Relaxation rate of a birth–death process with cooperatively repressed production

A count n = 0, 1, 2, … rises by one at rate b(n) = 100/(n² + 1) (cooperatively repressed production) and falls by one at rate d(n) = n (decay). Bound the generator's gap Δ, with no cut-off on n.

Bounds are rounded outwards (lower ones down, upper ones up), and the constant B in Hardy's inequality is rounded up. Percentages come from the printed bounds.

For any observable f, the differences f(n+1) − f(n) decay under a tridiagonal matrix whose row n is −d(n), a(n) = b(n) + d(n+1), −b(n+1). Constants drop out, so its lowest level is Δ. A positive trial vector with successive ratios v(n) gives Chen's Barta-type bound Δ ≥ inf κ(n), κ = a(n) − d(n)/v(n−1) − b(n+1)v(n).
With v = 1, κ = (n⁴ + 2n³ + 3n² + 202n + 102)/[(n² + 1)(n² + 2n + 2)], and runs 51, 31, 11, 87/17, 3.04, 2.14, …. Its infimum is the limit n → ∞, so Δ ≥ 1.
With v = 4/3, κ = (3n⁵ + 18n⁴ + 33n³ − 358n² + 2430n + 824)/[12(n² + 1)(n² + 2n + 2)], and runs 103/3, 295/12, 49/6, 3.91, 2.75, 2.49, 2.54, 2.70, …. Its least value is at n = 5, so Δ ≥ 2.49.

From π(n+1)/π(n) = b(n)/d(n+1), the equilibrium π runs 6.4×10⁻⁶, 0.00064, 0.016, 0.106, 0.265, 0.312, 0.200, 0.077, 0.019, 0.0033, …, with median 5. Hardy's inequality gives Δ ≥ 1/(4B), where B is the largest product of a tail's probability and the resistance Σ1/(πb) between it and the median. From the unrounded π, the largest on each side are 0.3878 × 0.6411 for n ≤ 4 and 0.1003 × 2.684 for n ≥ 7. So Δ ≥ 1/(4 × 0.27) ≥ 0.925.

To force κ ≥ x, take p(n) = b(n+1)v(n) from the pivots p(n) = a(n) − x − b(n)d(n)/p(n−1):
n | b | d | a | p at x = 2.73, rounded down | at 2.74, up
0 | 100 | 0 | 101 | 98.27 | 98.26
1 | 50 | 1 | 52 | 48.76 | 48.76
2 | 20 | 2 | 23 | 19.44 | 19.44
3 | 10 | 3 | 14 | 9.726 | 9.717
4 | 100/17 | 4 | 185/17 | 5.733 | 5.721
5 | 50/13 | 5 | 128/13 | 3.761 | 3.745
6 | 100/37 | 6 | 359/37 | 2.661 | 2.633
7 | 2 | 7 | 10 | 2.008 | 1.943
8 | 20/13 | 8 | 137/13 | 1.679 | 1.465
9 | 50/41 | 9 | 460/41 | – | 0.9877
10 | 100/101 | 10 | 1211/101 | – | −0.7741
As p(8) ≥ (4/3)b(9), continue with v = 4/3. Then κ(9 + j) − 2.73 ≥ (75j⁵ + 3006j⁴ + 46653j³ + 334058j² + 1040598j + 1041992)/[300(j² + 18j + 82)(j² + 20j + 101)] ≥ 0, so Δ ≥ 2.73. The pivot −0.7741 shows that a finite block has a level at or below 2.74, so Δ ≤ 2.74.

The same two tests, with x optimized:
pivots kept | tail v | Δ ≥ | Δ ≤ | width over the best upper bound | seconds
2 | 11/8 | 2.49 | 51.1 | 1775% | 0.2
4 | 11/8 | 2.49 | 11.3 | 322% | 0.1
6 | 13/9 | 2.647 | 4.39 | 64% | 0.2
7 | 11/8 | 2.700 | 3.37 | 24% | 0.2
9 | 5/4 | 2.73722 | 2.787 | 1.8% | 0.2
11 | 6/5 | 2.73796 | 2.7391 | 0.042% | 0.1
13 | 7/6 | 2.73798 | 2.73799 | <0.001% | 0.2

So 2.73798 ≤ Δ ≤ 2.73799, a width of under 0.001% of the upper bound. Hardy reaches 34% of that bound, and v = 4/3 reaches 91%. The test function n has ⟨b⟩/Var n ≈ 4.90/1.58, about 1.13 times that bound (uncertified).